Two-photon Rabi model: lowest level of a sector

A doublet (σz = ±1, σ₊ = σ₋† = |↑⟩⟨↓|) couples to an untruncated oscillator a. In units of a's quantum,
H = a†a + 2.5σz + 0.2(a² + a†²)(σ₊ + σ₋).
Enclose the lowest energy E among the states that H connects to |0,↓⟩ (no quanta).

Bounds are rounded outwards (lower ones down, upper ones up). Gaps, misses and percentage errors come from the printed numbers.

a²σ₊ annihilates |0,↓⟩, and a†²σ₊ and a†²σ₋ alternately generate |0,↓⟩, |2,↑⟩, |4,↓⟩, |6,↑⟩, |8,↓⟩, …. In this chain d(n) = ⟨n|H|n⟩ and β(n) = ⟨n−1|H|n⟩², counting sites from 0.
|4j,↓⟩: d(2j) = 4j − 2.5, β(2j) = 0.04(4j)(4j−1).
|4j+2,↑⟩: d(2j+1) = (4j+2) + 2.5 = 4j + 4.5, β(2j+1) = 0.04(4j+2)(4j+1).
Thus d = −2.5, 4.5, 1.5, 8.5, 5.5, 12.5, 9.5, 16.5, … and β = 0, 0.08, 0.48, 1.2, 2.24, 3.6, 5.28, 7.28, ….

For any weight q > 0, a link can lower the energy by at most qψ(n)² + (β/q)ψ(n−1)², by a completed square. So H ≥ diag R, with R(n) = d(n) − q(n) − β(n+1)/q(n+1) and q(0) = 0. The weights q(2j) = 0.8(4j) and q(2j+1) = 0.8(4j+2) give
R(2j) = 4j − 2.5 − 0.8(4j) − 0.05(4j+1) = 0.6j − 2.55,
R(2j+1) = 4j + 4.5 − 0.8(4j+2) − 0.05(4j+3) = 0.6j + 2.75.
So R = −2.55, 2.75, −1.95, 3.35, −1.35, … and E ≥ R(0) = −2.55.

Now keep sites 0 to 3 exact. Beyond site 3, R(n) ≥ R(4) = −1.35 ≥ x = −2.5118, so there the pivots of H − x, eliminated inwards by p(n) = d(n) − x − β(n+1)/p(n+1), are at least q(n). From q(4) = 6.4, rounding down:
p(3): 11.0118 − 2.24/6.4 → 10.6618
p(2): 4.0118 − 1.2/10.6618 → 3.8992
p(1): 7.0118 − 0.48/3.8992 → 6.8886
p(0): 0.0118 − 0.08/6.8886 → 0.0001
All are positive, so E ≥ −2.5118. The state ψ = (100, −4, 1) has Σψ² = 10017 and Σdψ² = −25000 + 72 + 1.5 = −24926.5, and the links subtract 2(400√0.08 + 4√0.48) ≥ 231.8, so ⟨H⟩ ≤ (−24926.5 − 231.8)/10017 ≤ −2.5115.

The coupling lowers the level by S = d(0) − E ≈ 0.0116. Each row is a separate certificate, whose pivots keep more digits than the worked ones.
last site kept | lower (pivots) | upper (chain cut there) | gap/S | time
1 | −2.51166 | −2.51140 | 0.022 | 3 ms
2 | −2.511622 | −2.511607 | 0.0013 | 3 ms
3 | −2.51161355 | −2.51161335 | 1.7e-5 | 3 ms
4 | −2.5116135171 | −2.5116135078 | 8.0e-7 | 4 ms

The bound −2.55 misses by 331% of S, of which 23% is ⟨R⟩ − R(0) and 77% the dropped squares. Uncertified, ⟨a†a⟩ ≈ 0.00358 and ⟨σz⟩ ≈ −0.997.

Second-order perturbation theory about site 0 gives −2.5 − 0.08/7 ≈ −2.5114286, which is too high by 1.6% of S. Fourth order adds (0.08/7²)(0.08/7 − 0.48/4) ≈ −0.0001773, and the sum, −2.5116059, is too high by 0.066% of S. Without the odd links (rotating-wave approximation) the lowest level is the unpaired |0,↓⟩, at −2.5, which is too high by 100% of S.

With the couplings scaled by λ, new round weights, and the miss and S taken from each row's upper bound:
λ | bound from the least R | E | its miss/S
0.25 | −2.503125 | [−2.500715, −2.500714] | 338%
0.5 | −2.51250 | [−2.50287, −2.50286] | 337%
1.5 | −2.6000 | [−2.5268, −2.5267] | 275%
2 | −2.7000 | [−2.5492, −2.5491] | 307%